A wire network of eight cells at flux 1/8 per square

· 1 2 3 4
5 6 7 8 ·

Equal digits mark the unit squares of one cell, and thin wires follow the cells' outlines. With f = 1/8 flux quanta per square, bound the lowest eigenvalue λ of (−i d/ds − a)², where a is the vector potential along a wire and junctions are Kirchhoff. In a superconductor, λ sets the Little–Parks shift of Tc.

Bounds are rounded outwards (lower ones down, upper ones up). Percentages come from the printed bounds.

From the picture's lower left corner, the junctions are at A(2, 2), B(3, 2), C(4, 2), D(1, 1), E(2, 1), F(3, 1), G(4, 1), H(1, 0), I(2, 0), J(3, 0). A ring of length P whose flux is δ from an integer costs at least (2πδ/P)². Share out each wire's kinetic energy among rings:

cells enclosed | wires | P | flux | level | share | share×level ≥
1 | AD AE DE | 4 | 1/8 | π²/256 | 1/2 | 0.0192
4 | CG CG′ | 4 | 1/8 | π²/256 | 1/2 | 0.0192
5 | DH DH′ | 4 | 1/8 | π²/256 | 1/2 | 0.0192
8 | FG FJ GJ | 4 | 1/8 | π²/256 | 1/2 | 0.0192
1, 2, 5, 6 | AB AD BF DH′ EF EI HI | 10 | 1/2 | π²/100 | 1/2 | 0.0493
2, 3, 6, 7 | AB AE BC CG DE DH FG FJ HI IJ | 10 | 1/2 | π²/100 | 1/2 | 0.0493
3, 4, 7, 8 | BC BF CG′ EF EI GJ IJ | 10 | 1/2 | π²/100 | 1/2 | 0.0493

No wire's shares may exceed 1 in all, and each wire collects share×level from every ring through it. The phase θ is for later.

wire | cells beside it | ℓ | θ = 2πf∫x dy | share used | cost per probability
AB | 2 | 1 | 0 | 1 | 0.0493 + 0.0493 = 0.0986
AD | 1 | 2 | −π/4 | 1 | 0.0192 + 0.0493 = 0.0685
AE | 1, 2 | 1 | −π/2 | 1 | 0.0192 + 0.0493 = 0.0685
BC | 3 | 1 | 0 | 1 | 0.0493 + 0.0493 = 0.0986
BF | 2, 3 | 1 | −3π/4 | 1 | 0.0493 + 0.0493 = 0.0986
CG | 3, 4 | 1 | −π | 1 | 0.0192 + 0.0493 = 0.0685
CG′ | 4 | 3 | −5π/4 | 1 | 0.0192 + 0.0493 = 0.0685
DE | 1, 6 | 1 | 0 | 1 | 0.0192 + 0.0493 = 0.0685
DH | 5, 6 | 1 | −π/4 | 1 | 0.0192 + 0.0493 = 0.0685
DH′ | 5 | 3 | 0 | 1 | 0.0192 + 0.0493 = 0.0685
EF | 2, 7 | 1 | 0 | 1 | 0.0493 + 0.0493 = 0.0986
EI | 6, 7 | 1 | −π/2 | 1 | 0.0493 + 0.0493 = 0.0986
FG | 3, 8 | 1 | 0 | 1 | 0.0192 + 0.0493 = 0.0685
FJ | 7, 8 | 1 | −3π/4 | 1 | 0.0192 + 0.0493 = 0.0685
GJ | 8 | 2 | −π | 1 | 0.0192 + 0.0493 = 0.0685
HI | 6 | 1 | 0 | 1 | 0.0493 + 0.0493 = 0.0986
IJ | 7 | 1 | 0 | 1 | 0.0493 + 0.0493 = 0.0986

The cheapest wire bounds the whole, so λ ≥ 0.0685, set by AD, AE, CG, CG′, DE, DH, DH′, FG, FJ and GJ. From above, London's trial state has constant modulus. If its phase winds (0, 0, 0, 0, 0, 0, 0, 0) times around the cells, its loop currents 2πj obey Kirchhoff's equations, with lengths as resistances and winding − flux as the source:

4j₁ − j₂ − j₆ = −1/8
−j₁ + 4j₂ − j₃ − j₇ = −1/8
−j₂ + 4j₃ − j₄ − j₈ = −1/8
−j₃ + 4j₄ = −1/8
4j₅ − j₆ = −1/8
−j₁ − j₅ + 4j₆ − j₇ = −1/8
−j₂ − j₆ + 4j₇ − j₈ = −1/8
−j₃ − j₇ + 4j₈ = −1/8

Thus j ≈ (−0.07752, −0.09690, −0.08818, −0.05329, −0.05329, −0.08818, −0.09690, −0.07752), and Σj×(right side) ≈ 0.07897. Times 4π², over the total length 23, this gives λ ≤ 0.1356. The windings (0, 0, 0, 0, 0, 0, 1, 0) give the next-lowest value, 0.3625.

Solving on each wire gives an exact count. The levels below k² number Σ⌊kℓ/π⌋ plus the negative pivots of the Hermitian matrix with diagonal Σ cot kℓ and off-diagonals −Σexp(iθ)/sin kℓ.

Here every kℓ is below π, so only the pivots count.

k | pivots, A to J | count
0.3611 | 6.43, 6.70, 4.63, 6.52, 7.22, 7.47, 2.31, 2.89, 2.52, 0.0037 | 0
0.3612 | 6.43, 6.70, 4.63, 6.52, 7.22, 7.47, 2.30, 2.89, 2.51, −0.0017 | 1

The count gives 0.130393 ≤ λ ≤ 0.130466. The rings reach 53% of that upper bound, and London's exceeds it by 3.9%.

The three methods at this and other fields:

flux f | rings' bound, best shares | λ | London's bound | windings
1/12 | 0.0336 | 0.0593 to 0.0594 | 0.0603 | (0, 0, 0, 0, 0, 0, 0, 0)
1/8 | 0.0716 | 0.130393 to 0.130466 | 0.136 | (0, 0, 0, 0, 0, 0, 0, 0)
1/6 | 0.111 | 0.219 to 0.220 | 0.241 | (0, 0, 0, 0, 0, 0, 0, 0)
1/4 | 0.180 | 0.334 to 0.335 | 0.437 | (0, 0, 0, 0, 0, 0, 1, 0)
1/3 | 0.148 | 0.402 to 0.403 | 0.521 | (0, 0, 1, 0, 0, 1, 0, 0)
5/12 | 0.225 | 0.449 to 0.450 | 0.589 | (0, 1, 0, 0, 0, 1, 0, 1)
1/2 | 0.308 | 0.478 to 0.479 | 0.568 | (0, 1, 0, 1, 0, 1, 0, 1)